Three pairs in 10 levels of a rectangular box, with constant pairing

A grain has 10 twofold levels at ε₁, …, ε₁₀ = 0, 1.5, 1.6, 2.8, 4.7, 6.7, 6.9, 8.3, 8.7, 9. With b_i† creating a pair in level i and n_i = b_i†b_i = 0 or 1, H = Σ 2ε_i n_i − Σ G_ij b_i†b_j, where G_ij = 0.3 for all i and j. Bound the lowest energy E of 6 electrons that are all paired (120 states).

Bounds are rounded outwards (lower ones down, upper ones up). Gaps come from the printed numbers.

The best single filling of three levels gives E ≤ 6.2 − 0.9 = 5.3. Second-order perturbation theory lowers that by 0.3²/2.4 + 0.3²/2.6 + 0.3²/5.6 + 0.3²/6.2 + … (21 terms) ≈ 0.227, to 5.073, which the bounds below show to be over E. ⟨H⟩ is linear in the positive matrix P_ij = ⟨b_i†b_j⟩ of trace 3, and a single pair's energies are ≥ −0.46, 2.39, 3.11, 5.32, …, so E ≥ 3·(−0.46) = −1.38. Yang's cap of 3·8/10 = 12/5 on P's eigenvalues gives E ≥ (12/5)·(−0.46) + (3/5)·2.39 ≥ 0.33.

Projected BCS gives E ≤ 4.9843 and diagonalization gives E ≤ 4.9778, a gain of 0.3222 on the single filling, and gaps are shares of that. Minimizing ⟨H⟩ under more and more conditions that every state obeys (⪰ 0 marks a Gram matrix) gives lower bounds:
(1) P ⪰ 0, ⟨n_i⟩ ≤ 1 and Σ⟨n_i⟩ = 3 (55 moments, 20 ms): E ≥ 2.6748, gap 715%. This optimum has |P(1,2)| = 1.00, above √((1 − ⟨n₁⟩)(1 − ⟨n₂⟩)) = √((1 − 1.00)(1 − 1.00)), which (2) forbids.
(2) Holes, ⟨b_i b_j†⟩ ⪰ 0 (55 moments, 20 ms): E ≥ 4.9681, gap 3.0%.
(3) Positive density matrices for all 45 sets of two levels (100 moments, 0.1 s): E ≥ 4.9681, no gain to these digits.
(4) ⟨n_i n_j⟩ ⪰ 0 and Σ_j ⟨n_i n_j⟩ = 3⟨n_i⟩ (100 moments, 0.1 s): E ≥ 4.9734, gap 1.4%.
(5) The 20 matrices ⟨m b_i†b_j + (1 − m) b_j b_i†⟩ ⪰ 0, with m = n_k or 1 − n_k and i, j ≠ k (100 moments, 0.2 s): E ≥ 4.9734, no gain to these digits.
(6) Both halves of (5) separately, with Σ_(k≠i,j) ⟨n_k b_i†b_j⟩ = 2 P_ij for i ≠ j (460 moments, 0.5 s): E ≥ 4.9751, gap 0.84%.
At (5), dropping (2) gives 4.9704, (3) gives 4.9681 and (4) gives 4.9681.

Some of the moments at some of these optima (uncertified), beside the trial states':
optimum | (1) | (2) | (4) | (6) | projected BCS | diagonalization
⟨n₁⟩ | 1.00 | 0.99 | 0.99 | 0.99 | 0.99 | 0.99
⟨n₂⟩ | 1.00 | 0.96 | 0.96 | 0.96 | 0.97 | 0.96
⟨n₃⟩ | 0.84 | 0.96 | 0.96 | 0.96 | 0.96 | 0.96
⟨n₄⟩ | 0.10 | 0.06 | 0.06 | 0.06 | 0.06 | 0.06
⟨n₅⟩ | 0.02 | 0.01 | 0.01 | 0.01 | 0.01 | 0.01
⟨n₆⟩ | 0.01 | 0.005 | 0.004 | 0.004 | 0.004 | 0.004
⟨n₇⟩ | 0.01 | 0.004 | 0.004 | 0.004 | 0.004 | 0.004
⟨n₁₀⟩ | 0.01 | 0.002 | 0.002 | 0.002 | 0.002 | 0.002
P(3,1) | 0.92 | 0.02 | 0.02 | 0.02 | 0.02 | 0.02
P(3,2) | 0.92 | 0.04 | 0.04 | 0.04 | 0.03 | 0.04
P(3,4) | 0.29 | 0.18 | 0.17 | 0.17 | 0.15 | 0.17
P(3,5) | 0.14 | 0.08 | 0.07 | 0.07 | 0.07 | 0.07
P(3,10) | 0.07 | 0.03 | 0.03 | 0.03 | 0.03 | 0.03
P's top eigenvalue | 3.00 | 1.11 | 1.10 | 1.10 | 1.10 | 1.10

So E is 4.9751 to 4.9778, with the lower bound from step (6), whose own certificate isn't printed. Other sectors are bounded by separate runs of step (6) and of the trial states. With levels 3 and 4 blocked by single electrons (energy 1.6 + 2.8) and two pairs in the rest, the total is 6.6965 to 6.6966. Breaking that pair changes the energy by 1.7187 to 1.7215, against 1.2 without interaction. With levels 2 and 4 blocked by single electrons (energy 1.5 + 2.8) and two pairs in the rest, the total is 6.7951 to 6.7952. Breaking that pair changes the energy by 1.8173 to 1.8201, against 1.3 without interaction.